Delsarte–Yudin bounds for 116 axes on ℝP⁵ with the logarithmic repulsion −ln r

N = 116 undirected axes in ℝ⁶ act as classical particles. Two at an angle θ have the distance r = sin θ. The energy E sums −ln r over all 6670 pairs, and E₀ is its minimum.

Bounds are rounded outwards (lower ones down, upper ones up). Gaps come from the printed bounds.

With t = cos²θ, a pair has f(t) = −½ ln(1 − t). The zonal polynomials of ℝP⁵ are P₁ = (6t − 1)/5, P₂ = (80t² − 48t + 3)/35, P₃ = (112t³ − 120t² + 30t − 1)/21, P₄ = (2304t⁴ − 3584t³ + 1680t² − 240t + 5)/165, … By the addition theorem, each structure factor S_k = 1 + (1/58) Σ_pairs P_k(t) is a sum of squares. For h = Σ c_k P_k,
E = 6728 c₀ − 58 h(1) + Σ_pairs (f − h) + 58 Σ_(k≥1) c_k S_k,
so E₀ ≥ 6728 c₀ − 58 h(1) if h ≤ f and c₁, c₂, … ≥ 0.

Where should h touch f? The uniform moments are ⟨t^j⟩ = 1/6, 1/16, 1/32, 7/384, … If S₁ to S_m vanished, a particle's 115 partners would have Σ t^j = 116⟨t^j⟩ − 1 = 55/3, 25/4, 21/8, 107/96, … up to j = m. Rule m, the Gauss or Radau quadrature for these sums, puts w partners at each root t of a polynomial. As f's derivatives are nonnegative, its Hermite interpolant there is an h ≤ f. Each has c_k ≥ 0, and proves E₀ ≥ 58 Σ w f. The last column is the rule's own 1 + Σ w P_(m+1)(t), which no real configuration can make negative. All entries are calculated from the unrounded t and w.
m | polynomial | t (w) | f(t) | lower bound | S_(m+1)
1 | 69t − 11 | 0.159 (115) | 0.08683 | 579.1 | −7.6
2 | t(44t − 15) | 0 (61.22), 0.341 (53.78) | 0, 0.2084 | 650.1 | −2.6
3 | 380t² − 186t + 9 | 0.054 (83.28), 0.435 (31.72) | 0.02799, 0.2855 | 660.44 | 0.31
At m = 4 the rule needs w = −113 at t = 0. Rule 3 has S₅ = 3.5, S₆ = −1.1, S₇ = 1.5, S₈ = 1.1, S₉ = 1.1.

For an explicit h of degree 3, round the nodes to 0.05, 0.05, 0.45, 0.45 (doubled where h is tangent). Calculated unrounded and shown to 6 decimals, f's divided differences are
order 0: 0.025647, 0.025647, 0.298919, 0.298919
order 1: 0.526316, 0.68318, 0.909091
order 2: 0.39216, 0.564778
order 3: 0.431546
h = 0.025647 + 0.526316(t − 0.05) + 0.39216(t − 0.05)² + 0.431546(t − 0.05)²(t − 0.45)
= −0.000174 + 0.507598t + 0.154809t² + 0.431546t³
= 0.107587 + 0.635261 P₁ + 0.270016 P₂ + 0.080915 P₃.
Here f − h = (t − 0.05)²(t − 0.45)² f⁽⁴⁾(ξ)/24 ≥ 0, h(1) = 1.09378 and E₀ ≥ 660.4.

Rule 3 violates S₆ ≥ 0. Linear programs go further, with h ≤ f proved in interval arithmetic.
degree | k > 3 held at S_k ≈ 0 | nearest shells t (w) with w ≥ 0.01, uncertified | lower bound | next S_k ≤ −0.002 (k ≤ 16) | seconds
6 | 6 | 0 (20.65), 0.08 (64.83), 0.444 (29.52) | 660.793 | – | 0.04

The best of 438 numerical descents has, numerically, 29 kinds of site, with t from 0 to 0.559. Its verified energy gives 660.793 ≤ E₀ ≤ 661.599. Random positions average 732.46, so the correlation energy (the amount that the upper bound saves) is 70.86. Relative to the correlation energy, the gap is 116% at degree 1, 16% at 2, 1.6% at 3 and 1.1% at 6.

Of the remaining gap of 0.806, Σ (f − h) supplies 69.1% (all shares are uncertified, and from unrounded values). Here the trial's pairs are assigned to the relaxed optimum's nearest shell in t:
r | partners, relaxed | partners, trial | share of gap
0.745 | 29.5 | 28.76 | 49.3%
0.959 | 64.8 | 53.1 | 17.2%
1.000 | 20.6 | 33.14 | 2.6%
The S_k supply 30.9%. Forbidding P_k at degree 6 adds the last column to the relative gap. A 0 means zero within the solvers' tolerance.
k | c_k | relaxed S_k | trial S_k | share of gap | loss
1 | 0.634 | 0 | 2.8×10⁻⁵ | 0.1% | 777%
2 | 0.267 | 0 | 0.00092 | 1.8% | 101%
3 | 0.0786 | 0 | 0.011 | 6.2% | 13%
4 | 0 | 0.55 | 0.90 | 0% | 0
5 | 0 | 2.8 | 2.1 | 0% | 0
6 | 0.00650 | 0 | 0.49 | 22.8% | 0.49%

No slack term can exceed the gap, so a ground state has every r ≥ 0.15 (by interval bounds on the last f − h; the trial's least is 0.664) and S₁ ≤ 0.806/(58c₁) ≤ 0.022.